Certifying the spin gap of a C₁₄H₁₄ hydrocarbon with one hexagon in the Hubbard model

The molecule is C₁₄H₁₄, with the SMILES C=CC=Cc1ccccc1C=CC=C. Its 14 carbons, numbered in that order, have one π orbital each, and the 14 bonds are 1–2–…–14 and 5–10. The Hamiltonian is H = −t Σ hᵢⱼ + U Σ nᵢ↑nᵢ↓, where hᵢⱼ = Σσ (c†ᵢσ cⱼσ + h.c.) hops along a bond. Here t = 1 and U = 2, so energies are in units of t.

For 14 π electrons in this finite lattice model, E(M) is the lowest energy with Sᶻ = M, that is, with total spin at least M. Is the ground state a singlet, and by what margin?

Bounds are rounded outwards (lower ones down, upper ones up). Gaps and percentages come from the rounded numbers.

The Hückel levels are ±2.268, ±1.714, ±1.618, ±1.216, ±1.141, ±0.618 and ±0.371, so 14 free electrons close a shell below a gap of 0.742. Atom by atom, the frontier orbitals are (0.40, 0.15, −0.35, −0.28, 0.24, 0.12, −0.20, −0.20, 0.12, 0.24, −0.28, −0.35, 0.15, 0.40) at −0.371 and (0.40, −0.15, −0.35, 0.28, 0.24, −0.12, −0.20, 0.20, 0.12, −0.24, −0.28, 0.35, 0.15, −0.40) at 0.371. Atoms 1, 3, 5, 7, 9, 11 and 13 form one sublattice, against seven in the other, so Lieb's theorem gives S = 0, but not the size of the gap.

Free electrons have −17.89 at M = 0 and −17.15 at M = 1. With the interaction, matrix-product states of bond dimension 200 give E(0) ≤ −11.984 and E(1) ≤ −11.424.

The trial states suggest Δ = E(1) − E(0) ≈ 0.560, but a positive lower bound on Δ needs a lower bound on E(1) above −11.984. We minimize ⟨H⟩ over moments for which ⟨A†B⟩ is a positive semidefinite matrix, and verify the dual solution in interval arithmetic. The sector enters as ⟨A†Z⟩ = 0 for Z = Σnᵢ − 14 and, for M = 1, the total Sᶻ − 1. Moments are averaged over particle–hole conjugation and the twofold symmetry of H. Rung 0 draws A and B from 1, cᵢσ, nᵢ, nᵢ↑nᵢ↓, cᵢ↑cᵢ↓ and the spins Sᵢ, and each later rung adds a family, all together with adjoints, spin-rotated images and i ↔ j.

rung | added | moments | seconds | E(0) ≥ | E(1) ≥ | Δ ≥ | Δ ≤
0 | – | 231 and 399 | 0.3 | −17.892 | −17.150 | −5.166 | 6.468
1 | nᵢ↓cᵢ↑ on the 14 atoms | 301 and 539 | 0.4 | −12.559 | −12.152 | −0.168 | 1.135
2 | Sᶻᵢcⱼ↑ + S⁻ᵢcⱼ↓ on the 14 bonds | 558 and 1071 | 1.6 | −12.241 | −11.779 | 0.205 | 0.817
3 | Sᶻᵢcₖ↑ + S⁻ᵢcₖ↓ on the 16 pairs i, k two bonds apart | 1064 and 2108 | 7.1 | −12.138 | −11.705 | 0.279 | 0.714
4 | c†ᵢσ cⱼσ′ and cᵢσ cⱼσ′ on the 14 bonds | 1394 and 2835 | 18 | −12.129 | −11.687 | 0.297 | 0.705
5 | nᵢcⱼ↑ on the 14 bonds | 1947 and 3981 | 46 | −12.119 | −11.654 | 0.330 | 0.695

Rung 2 is the first to prove Δ > 0, and the last bracket is 65% as wide as the expected gap. So the ground state is a singlet, and these bounds put every other spin at least 0.330 higher. The differences of each rung's two lower bounds, 0.407, 0.462, 0.433, 0.442 and 0.465 from rung 1 on, are only estimates. At rung 3, a rotation-invariant mixture with only ⟨S²⟩ ≥ 2 has 1064 moments and gives E(1) ≥ −12.136, a loss of 0.431.

Some uncertified moments at rung 5, beside the symmetry-averaged trial states', are:

moment | M = 0, optimum | M = 0, trial | M = 1, optimum | M = 1, trial
⟨Sᶻ₁⟩ | 0.000 | 0.000 | 0.192 | 0.211
⟨Sᶻ₂⟩ | 0.000 | 0.000 | −0.002 | −0.019
⟨Sᶻ₃⟩ | 0.000 | 0.000 | 0.117 | 0.141
⟨Sᶻ₄⟩ | 0.000 | 0.000 | 0.076 | 0.070
⟨Sᶻ₅⟩ | 0.000 | 0.000 | 0.045 | 0.052
⟨Sᶻ₆⟩ | 0.000 | 0.000 | 0.033 | 0.012
⟨Sᶻ₇⟩ | 0.000 | 0.000 | 0.039 | 0.034
⟨h₁₂⟩ | 1.560 | 1.602 | 1.321 | 1.338
⟨h₂₃⟩ | 0.931 | 0.886 | 1.128 | 1.135
⟨h₃₄⟩ | 1.440 | 1.488 | 1.123 | 1.079
⟨h₄₅⟩ | 0.899 | 0.839 | 1.085 | 1.118
⟨h₅₆⟩ | 1.141 | 1.162 | 1.055 | 1.026
⟨h₅,₁₀⟩ | 1.016 | 1.059 | 0.866 | 0.856
⟨h₆₇⟩ | 1.282 | 1.283 | 1.301 | 1.364
⟨h₇₈⟩ | 1.195 | 1.221 | 1.114 | 1.078

For other values of U the first rungs give these lower bounds on Δ.

U | E(0) ≤ | E(1) ≤ | difference | rung 1 | rung 2 | rung 3
1 | −14.663 | −14.012 | 0.651 | 0.344 | 0.490 | 0.532
4 | −8.179 | −7.805 | 0.374 | −0.871 | −0.245 | −0.066
8 | −4.635 | −4.450 | 0.185 | −1.040 | −0.442 | −0.164
16 | −2.409 | −2.318 | 0.091 | −0.688 | −0.306 | −0.083